Band minimum with Rashba spin–orbit coupling, in a rectangular lattice with plane group p2mg

A spin-½ particle in the infinite plane has H = p² + 0.5 p₁σy − 0.5 p₂σx + V, where p₁ and p₂ are the components of −i∇ along ∇x and across it (on the side of ∇y), and

V = 0.4 C₁ − 0.4 C₂ − 0.2 C₃
C₁ = cos y
C₂ = sin x sin y
C₃ = cos 2x

The coordinates are the phases bᵢ·r of the cell's reciprocal basis, so ∇² = ∂x² + 0.75∂y², with energies in units of ħ²b₁²/2m. Reciprocal vectors G = (h, j) have integer entries, and |G|² = h² + 0.75j². Bound its least energy E₁ over all Bloch vectors.

Bounds are rounded outwards (lower ones down, upper ones up), and squared distances are rounded up. Percentages come from the printed numbers.

Term by term V ≥ −(0.4×1 + 0.4×1 + 0.2×1) = −1, and subdividing the cell proves V ≥ v = −0.601. First bound E₀, the least energy of p² + V, whose eigenfunction is positive and so fully symmetric.

function | t = p² | mean square
f₁ = 1 | 0 | 1
f₂ = cos y | 0.75 | 1/2
f₃ = sin x sin y | 1.75 | 1/4
f₄ = cos 2y | 3 | 1/2
f₅ = cos 2x | 4 | 1/2
f₆ = sin x sin 2y | 4 | 1/4
f₇ = cos 2x cos y | 4.75 | 1/4

C₁f₁ = f₂
C₂f₁ = f₃
C₃f₁ = f₅
Vf₁ = 0.4 f₂ − 0.4 f₃ − 0.2 f₅
C₁f₂ = (1/2) f₁ + (1/2) f₄
C₂f₂ = (1/2) f₆
C₃f₂ = f₇
Vf₂ = 0.2 f₁ + 0.2 f₄ − 0.2 f₆ − 0.2 f₇

Orthogonal to f₁ and f₂, p² + V ≥ t + v ≥ 1.75 − 0.601 = 1.149. So E = −0.131 is a lower bound if the Schur complement of p² + V − E on f₁ and f₂ is nonnegative. Each other function lowers that by at most the product of its couplings over t + v − E, which leaves [[a, b], [b, c]], with
a = 0.131 − 0.04/1.28 − 0.02/3.53 ≥ 0.094
c = 0.4405 − 0.02/2.53 − 0.01/3.53 − 0.01/4.28 ≥ 0.4274
b = 0.2
As a > 0 and ac ≥ b², E₀ ≥ −0.131. From above, f₁ + u f₂ has energy (0.4 u + 0.375 u²)/(1 + 0.5 u²), and u = −0.47 gives E₀ ≤ −0.094. More functions give −0.11889 ≤ E₀ ≤ −0.11888.

Without V the least energy is min [p² − 0.5 |p|] = −0.0625, so E₁ ≥ −0.6635. Multiplying the minimizing spinor plane wave by that eigenfunction gives E₁ ≤ E₀ − 0.0625 ≤ −0.1813. Completing squares, H = (p₁ + 0.25σy)² + (p₂ − 0.25σx)² − 0.125 + V. A gauge field, even a matrix one, can't bring the kinetic energy below that of the spinor's modulus, so this diamagnetic inequality gives E₁ ≥ E₀ − 0.125 ≥ −0.2439. Or give a share s of p² to the spin terms and the rest to V, and add the two parts' least energies. These rows include the best of s = 0.1, 0.2, …, 0.9:

s | spin part ≥ | lattice part ≥ | E₁ ≥
0.3 | −0.2084 | −0.1556 | −0.3640
0.5 | −0.1250 | −0.1933 | −0.3183
0.7 | −0.0893 | −0.2504 | −0.3397

V's symmetries, with the spin turned to match, and time reversal leave 1/4 of the zone, a quadrilateral with corners Γ = (0, 0), Y = (0, 1/2), X = (1/2, 0) and S = (1/2, 1/2). Keep 82 spinor waves, and use H ≥ p² − 0.5 |p| − 0.601 on the rest, with |p| ≥ |G| − max |k|, in a Schur complement at energy 0.5, to get a lower matrix. Cut the domain into cells, and let μ be the lower matrix's least eigenvalue at k, which is at most the lowest band there. For any point c, μ − |k − c|² is concave in k, so its least value at the corners bounds the whole cell. With rounded entries, eight triangles give E₁ ≥ −0.2148:

corners | μ there | c | squared distance to c | least difference
Γ, (0, 1/4), (1/4, 1/4) | −0.1499, −0.1825, −0.2008 | (0.16, 0.21) | 0.0587, 0.0268, 0.0093 | −0.2101
Γ, (1/4, 0), (1/8, 1/8) | −0.1499, −0.2034, −0.1939 | (0.21, 0.04) | 0.0453, 0.0028, 0.0127 | −0.2066
(0, 1/4), Y, (1/4, 1/4) | −0.1825, −0.1644, −0.2008 | (0.16, 0.33) | 0.0304, 0.0473, 0.0129 | −0.2137
(1/8, 1/8), (1/4, 0), (1/4, 1/4) | −0.1939, −0.2034, −0.2008 | (0.25, 0.12) | 0.0157, 0.0108, 0.0127 | −0.2142
(1/4, 0), X, (1/4, 1/4) | −0.2034, −0.1389, −0.2008 | (0.25, 0.12) | 0.0108, 0.0733, 0.0127 | −0.2142
(1/4, 1/4), Y, (1/4, 1/2) | −0.2008, −0.1644, −0.1936 | (0.18, 0.36) | 0.0140, 0.0471, 0.0196 | −0.2148
(1/4, 1/4), (1/4, 1/2), S | −0.2008, −0.1936, −0.1153 | (0.25, 0.36) | 0.0091, 0.0147, 0.0772 | −0.2099
(1/4, 1/4), X, S | −0.2008, −0.1389, −0.1153 | (0.32, 0.22) | 0.0056, 0.0687, 0.0912 | −0.2076

Ritz's value at about (0.238, 0.004), found by the bisection below, gives E₁ ≤ −0.203481. The slack is the distance to the best upper bound, as a share of E₀ − E₁ ≈ 0.0846. Now bisect the worst cell repeatedly, each half keeping its parent's bound if that is better. Here the corner values and distances aren't rounded.

method | E₁ ≥ | slack | time
diamagnetic | −0.2439 | 48% | –
sharing, s = 0.5 | −0.3183 | 136% | –
two triangles | −0.2447 | 49% | 16 ms
eight triangles | −0.2139 | 12% | 90 ms
30 triangles | −0.2049 | 1.7% | 0.3 s
120 triangles | −0.203490 | 0.011% | 1.4 s

So −0.203490 ≤ E₁ ≤ −0.203481. At Γ the band is at least −0.1499, so the minimum isn't there. The spin terms gain between 1.35 and 1.36 times what they do without V. At other couplings:

spin–orbit terms times | E₀ − E₁ | without V | a near-best k
0.5 | [0.0214, 0.0215] | 0.0156 | (0.12, 0)
1 | [0.0845, 0.0847] | 0.0625 | (0.24, 0.004)
1.5 | [0.1980, 0.1981] | 0.1406 | (0.29, 0.50)